Is Seidl's plan optimal for three electrons with a softened Coulomb repulsion?

On a continuous line, the unit cells from x = 0 to 8 have constant densities ρ = A 0.05, B 0.1, C 0.15, D 0.2, E 0.35, F 0.5, G 0.7, H 0.95. Pairs at distance d repel with w = 1/√(d² + 6.25). V is the least mean repulsion of any plan, a joint distribution of the 3 positions with density ρ.

Bounds on V are rounded outwards (lower ones down, upper ones up), and percentages come from the printed numbers. Numbers after “at least” are rounded down, and those after “within” up, as is the constant κ.

With ∫xρ = 17.25 and ∫x²ρ = 109.10, the mean d² of a pair is at most (109.10 − 297.56/3) ≈ 9.91, which would need a fixed centre of mass. As w is falling and convex in d², V ≥ 0.746.

The running totals of ρ are 0.05, 0.15, 0.3, 0.5, 0.85, 1.35, 2.05, 3. Seidl's plan puts particles where they reach t, t + 1 and t + 2, for t uniform in (0, 1), moving linearly through
t | positions | repulsion, at the unrounded positions
0 | 0, 5.3, 6.93 | 0.642
0.05 | 1, 5.4, 7 | 0.688
0.15 | 2, 5.6, 7.11 | 0.747
0.3 | 3, 5.9, 7.26 | 0.815
0.35 | 3.25, 6, 7.32 | 0.833
0.5 | 4, 6.21, 7.47 | 0.890
0.85 | 5, 6.71, 7.84 | 0.959
1 | 5.3, 6.93, 8 | 0.975
Integrating over t gives V ≤ 0.8605156. The plan would be optimal if w were convex in d, but w is concave below d ≈ 1.77. The tangent at d = 3.19 stays under w down to 0, and using it on that stretch makes w convex and gives V ≥ 0.8371396. The two differ because neighbours come within 1.08.

A plan on cell centres becomes a continuous one, with the same distances, when all particles slide together across their cells. This one gives V ≤ 0.8664:
probability | cells | d | repulsion, rounded
0.05 | AFH | 5, 7, 2 | 0.17889 + 0.13453 + 0.31235 = 0.62577
0.1 | BFH | 4, 6, 2 | 0.21200 + 0.15385 + 0.31235 = 0.67820
0.05 | CFH | 3, 5, 2 | 0.25607 + 0.17889 + 0.31235 = 0.74731
0.05 | CGG | 4, 4, 0 | 0.21200 + 0.21200 + 0.40000 = 0.82400
0.05 | CGH | 4, 5, 1 | 0.21200 + 0.17889 + 0.37139 = 0.76228
0.2 | DGH | 3, 4, 1 | 0.25607 + 0.21200 + 0.37139 = 0.83946
0.35 | EGH | 2, 3, 1 | 0.31235 + 0.25607 + 0.37139 = 0.93981
0.15 | FFH | 0, 2, 2 | 0.40000 + 0.31235 + 0.31235 = 1.02470

For a lower bound, take any plan and round each coordinate up or down at random, independently and without bias, to a mesh of spacing h. That adds a variance of h²/6 on average, so if w″ ≤ κ the repulsion rises by at most κh²/6 for each pair, or κh²/2 in all. Here w″ peaks at d² = 9.375, and κ = 0.013 suffices. Whatever the plan, each cell's weight goes equally to its ends, giving node occupations m. So for any potential u on the nodes, the rounded plan costs at least the mesh bound, Σmu + min(repulsion − Σu), minimized over all their configurations. For h = 1, with an optimal u rounded:
x = 0, 1, 2, 3, 4, 5, 6, 7, 8: m = 0.025, 0.075, 0.125, 0.175, 0.275, 0.425, 0.6, 0.825, 0.475; u = 0, 0.0507, 0.1088, 0.178, 0.2661, 0.3705, 0.3981, 0.3907, 0.3067
Rounded down, Σmu is 0.98606 and the minimum is −0.13556, with particles at 5, 5 and 8.

Finer meshes, with upper bounds from sliding plans across cells of side h (the best of which stands for V in gap/V), give
h | nodes | mesh bound | κh²/2, rounded up | V ≥ | V ≤ | gap/V | time
1 | 9 | 0.8505 | 0.0065 | 0.8440 | 0.8664 | 2.6% | 0.01 s
1/2 | 17 | 0.8558 | 0.0017 | 0.8541 | 0.8602 | 0.71% | 0.01 s
1/4 | 33 | 0.85720 | 0.00041 | 0.85679 | 0.85841 | 0.19% | 0.02 s
1/8 | 65 | 0.85760 | 0.00011 | 0.85749 | 0.85787 | 0.044% | 0.06 s
1/16 | 129 | 0.857687 | 0.000026 | 0.857661 | 0.857759 | 0.011% | 0.3 s
1/32 | 257 | 0.8577115 | 0.0000064 | 0.8577051 | 0.8577297 | 0.0029% | 2 s

In the finest mesh plan, particles can coincide, and the centre of mass has variance 0.33, against 0.49 in Seidl's. A particle's mean distance to its nearest neighbour, by its cell, is (uncertified)
cell | A | B | C | D | E | F | G | H
Seidl's plan | 4.85 | 4.00 | 3.25 | 2.57 | 1.96 | 1.54 | 1.22 | 1.28
mesh plan | 5.03 | 4.19 | 3.44 | 3.11 | 1.99 | 0.98 | 0.88 | 1.36

The best of these bounds are 0.8577051 ≤ V ≤ 0.8577297, so Seidl's plan is too high by at least 0.32%. Changing the range in w = 1/√(d² + s), and taking the better of the mesh h = 1/16 and the bounds from Seidl's plan:
s | V ≥ | V ≤ | Seidl's plan | which is
1 | 1.26538 | 1.26572 | 1.26572 | within 0.027%, but not proved optimal
2.25 | 1.1081617 | 1.1084284 | 1.1084488 | too high by at least 0.0018%
16 | 0.62396 | 0.62401 | 0.62873 | too high by at least 0.75%
56.25 | 0.37309 | 0.37311 | 0.37515 | too high by at least 0.54%